The saturation field of the spin-1 Heisenberg chain with biquadratic exchange

Each site n ∈ ℤ has a spin Sₙ of length 1 (ħ = 1), and

H = H₀ − h Sᶻ_total, with H₀ = Σₙ [Sₙ·Sₙ₊₁ − 0.5 (Sₙ·Sₙ₊₁)²].

Bracket h_sat, the least h at which the polarized state is a ground state.

Bounds and percentage ranges are rounded outwards (lower ends down, upper ends up), sometimes with a tiny safety margin. Excesses come from the printed numbers.

The polarized state has ⟨H₀⟩ = 1 − 0.5 × 1 = 0.5 per site. A magnon (one spin lowered by a step) of momentum k costs h + T(k), with T(k) = −2 + 2 cos k.

With u = cos k, h + T = h + 2u − 2. This is h at k = 0 and h − 4 at k = π. Over all k, the largest root in h occurs at k = π. Below it a magnon lowers the energy, so h_sat ≥ h₁ = 4, where h + T = 2(u + 1).

N magnons that change H₀ by E prove h_sat ≥ −E/N. A site named twice is lowered twice. On Bloch sums of the magnon pairs S₁S₁, S₁S₂, S₁S₃ and S₁S₄ with momentum 0, H₀ changes by [[−6, 3, 0, 0], [3, −3.5, 2, 0], [0, 2, −4, 2], [0, 0, 2, −4]], with lowest level at most −8.3985, so h_sat ≥ 4.1992, above h₁. Each row below limits the span from the first magnon to the last, in sites, which cramps the larger N.

N | greatest span | states | momentum | mean span | h_sat ≥ | above h₁?
2 | 48 | 49 | 0 | 0.9 | 4.2207 | yes
3 | 24 | 324 | π | 8.3 | 4.1491 | yes
4 | 12 | 430 | 0 | 7.3 | 4.1897 | yes
5 | 8 | 378 | π | 6.3 | 4.0127 | yes
6 | 6 | 216 | 0 | 5.3 | 3.6651 | no

The two magnons favour S₁S₁ (48%), S₁S₂ (32%) and S₁S₃ (12%), with the rest spread over other configurations.

From above, H is the sum of the translates of

K = S₁·S₂ − (1/2) (S₁·S₂)² − h[(1/2) (Sᶻ₁ + Sᶻ₂)],

whose polarized state lies below all its states with 1, 2, 3 and 4 magnons beyond h ≈ 4.000, 4.50000, 1.333 and 0.000, so h_sat ≤ 4.50001. Longer runs of sites, and added terms that cancel between translates, give these upper bounds:

cluster | equal shares | best terms added | excess over 4.2207 | time
S₁S₂ | 4.50001 | 4.50001 | 6.6% | 0.04 s
S₁S₂S₃ | 5.094 | 4.381 | 3.8% | 0.09 s
S₁…S₄ | 5.052 | 4.319 | 2.3% | 0.1 s
S₁…S₅ | 4.956 | 4.284 | 1.5% | 0.3 s

So 4.2207 ≤ h_sat ≤ 4.284, which exceeds h₁ by 5.5 to 7.1%. The lower bound comes from the row with N = 2 and greatest span 48, and the upper from the row S₁…S₅, by separate certificates that are not printed.

With coupling g on (Sₙ·Sₙ₊₁)², and 2, 3 and 4 magnons kept within spans of only 32, 16 and 10 sites, which can understate or hide their binding:

g | h₁ | reached at | from 2 to 4 magnons | best upper bound on S₁…S₅
−0.25 | 4 | k = π | not needed | 4.0001
−0.75 | 4 | k = π | 4.7519 (N = 2) | 4.7957
−1 | 4 | k = π | 5.3333 (N = 2) | 5.3615
−1.5 | 4 | k = π | 6.5401 (N = 2) | 6.5538
−2 | 4 | k = π | 7.7683 (N = 2) | 7.7763